Band bottom of a rhombohedral array of quantum dots with space group R3̄m

A particle in the infinite continuum has H = −∇²/(4π²) + V. The cell is spanned by two unit vectors 120° apart and a perpendicular one of length 2, with extra translations (2/3, 1/3, 1/3) and (1/3, 2/3, 2/3). With centres in fractional coordinates, V = −8 in balls of radius 0.17 centred at (0, 0, 0.35) and (0, 0, 0.65); and V = 0 elsewhere. Bound its least energy E₀.

Bounds are rounded outwards (lower ones down, upper ones up), and each term in a sum's upper bound is rounded up. Percentage widths come from the printed numbers.

The balls fill f = 6×(4π/3)×0.17³/(2×√3/2) ≈ 0.07129 of the cell. So ⟨V⟩ ≈ −0.5703, its variance is σ² ≈ 4.237, and −8 ≤ E₀ ≤ −0.57. Wave vectors are listed in the reciprocal basis, so exp(2πi G·r) is periodic for integers G = (h, j, l) with j + l − h divisible by 3, and |G|² = (4/3)[h² + hj + j² + 0.1875l²]. The ground state is periodic, and every wave but the constant has kinetic energy t = |G|² ≥ 19/12. Temple's bound fails, since 19/12 − 8 doesn't exceed ⟨V⟩. Capping all those t at 19/12 lowers H to 19/12 + V minus 19/12 times the projector on the constant. So E is a lower bound if 19/12 + V − E is positive, with harmonic mean at least 19/12. At E = −6.56 that mean is 1/(0.07129/(19/12 − 1.44) + 0.92871/(19/12 + 6.56)) ≈ 1.636.

The Fourier coefficients are V(G) = V f F S, where F = 3(sin x − x cos x)/x³ at x = 2π|G| × radius, and S is the mean of exp(−2πi G·r) over the centres. Let w sum |V(G)|² over a set of equivalent G, so that by Parseval the w total σ². Off the constant, H ≥ t − 8, so by the Schur complement any E below −77/12 with Σ w/(t − 8 − E) ≤ ⟨V⟩ − E is a lower bound. Try E = −6.52, with F and w calculated from unrounded values:

G | count | t | x | F | S | w | w/(t − 1.48) ≤
(1, 0, 1) | 6 | 19/12 | 1.34 | 0.831 | −0.588 | 0.4652 | 4.502
(0, 0, 3) | 2 | 2.25 | 1.60 | 0.766 | 0.951 | 0.3450 | 0.449
(0, 1, 2) | 6 | 7/3 | 1.63 | 0.758 | −0.309 | 0.107 | 0.126
(1, 1, 0) | 6 | 4 | 2.14 | 0.612 | 1 | 0.7310 | 0.291
(1, 0, 4) | 6 | 16/3 | 2.47 | 0.510 | −0.809 | 0.3320 | 0.087
(0, 2, 1) | 6 | 67/12 | 2.52 | 0.492 | −0.588 | 0.163 | 0.040
(1, 1, 3) | 12 | 6.25 | 2.67 | 0.446 | 0.951 | 0.7035 | 0.148
(2, 0, 2) | 6 | 19/3 | 2.69 | 0.441 | −0.309 | 0.0362 | 0.008

The remaining 1.35, or 32% of σ², has t ≥ 91/12 and adds at most 0.222. The total, 5.873, is under ⟨V⟩ − E ≥ 5.949, so E₀ ≥ −6.52, which beats −6.56.

In real space, cut out a ball of radius 0.29 around each dot, with a free (Neumann) wall, which can only lower the energy. These don't overlap, and H ≥ 0 between them. At E = −3.69 the radial solution sin(qr)/r has q ≈ 13.044, no node, and u′/u ≈ −15.73 at r = 0.17. The outer solution, with decay rate 12.07 and no slope at the wall, has the lower value −15.77 there. Joined, they make a positive u with Hu ≥ Eu, so E₀ ≥ −3.69, which is better than −6.52.

Now keep all waves below t = Λ, and write [g] for a function's matrix in them. Schur's bound subtracts ([V²] − [V]²)/(Λ − 8 − E) from [V]. Capping the kinetic energy at Λ replaces [V] by [1/(Λ + V − E)]⁻¹ − Λ + E, since a positive g is at least [1/g]⁻¹. Either way, E is a lower bound if t plus that matrix has no eigenvalue below E.

waves | Λ | Ritz (upper) | Schur | capped | width/(⟨V⟩ − E₀) | time
1 | 19/12 | −0.57 | −7.07 | −6.56 | 207% | 3 ms
15 | 4 | −1.48 | −6.89 | −5.00 | 122% | 4 ms
51 | 91/12 | −2.90 | −5.25 | −4.03 | 39% | 7 ms
155 | 16 | −3.39 | −3.75 | −3.64 | 8.7% | 25 ms
391 | 30.25 | −3.43 | −3.56 | −3.54 | 3.8% | 0.2 s
999 | 667/12 | −3.460 | −3.499 | −3.497 | 1.3% | 2.0 s

So −3.497 ≤ E₀ ≤ −3.460. The table's percentages take ⟨V⟩ − E₀ as 2.8897. From 155 waves on, the width falls about as Λ^−1.5. The Ritz state has kinetic energy 2.8, and 79% of its weight in the balls, which fill 7.1%.

Second-order perturbation theory has Σw/t ≈ 0.294 + 0.153 + 0.046 + 0.183 + 0.062 + 0.029 + 0.113 + 0.006, plus at most 0.179. Its energy, in [−1.64, −1.45], is provably too high.

At other strengths:

V scaled by | ⟨V⟩ | capped, one wave | E₀ from 391 waves
−1 | 0.57 | 0.09 | [0.208, 0.215]
0.25 | −0.14 | −0.73 | [−0.235, −0.231]
1 | −0.57 | −6.56 | [−3.54, −3.43]
4 | −2.28 | −30.54 | [−26.02, −25.48]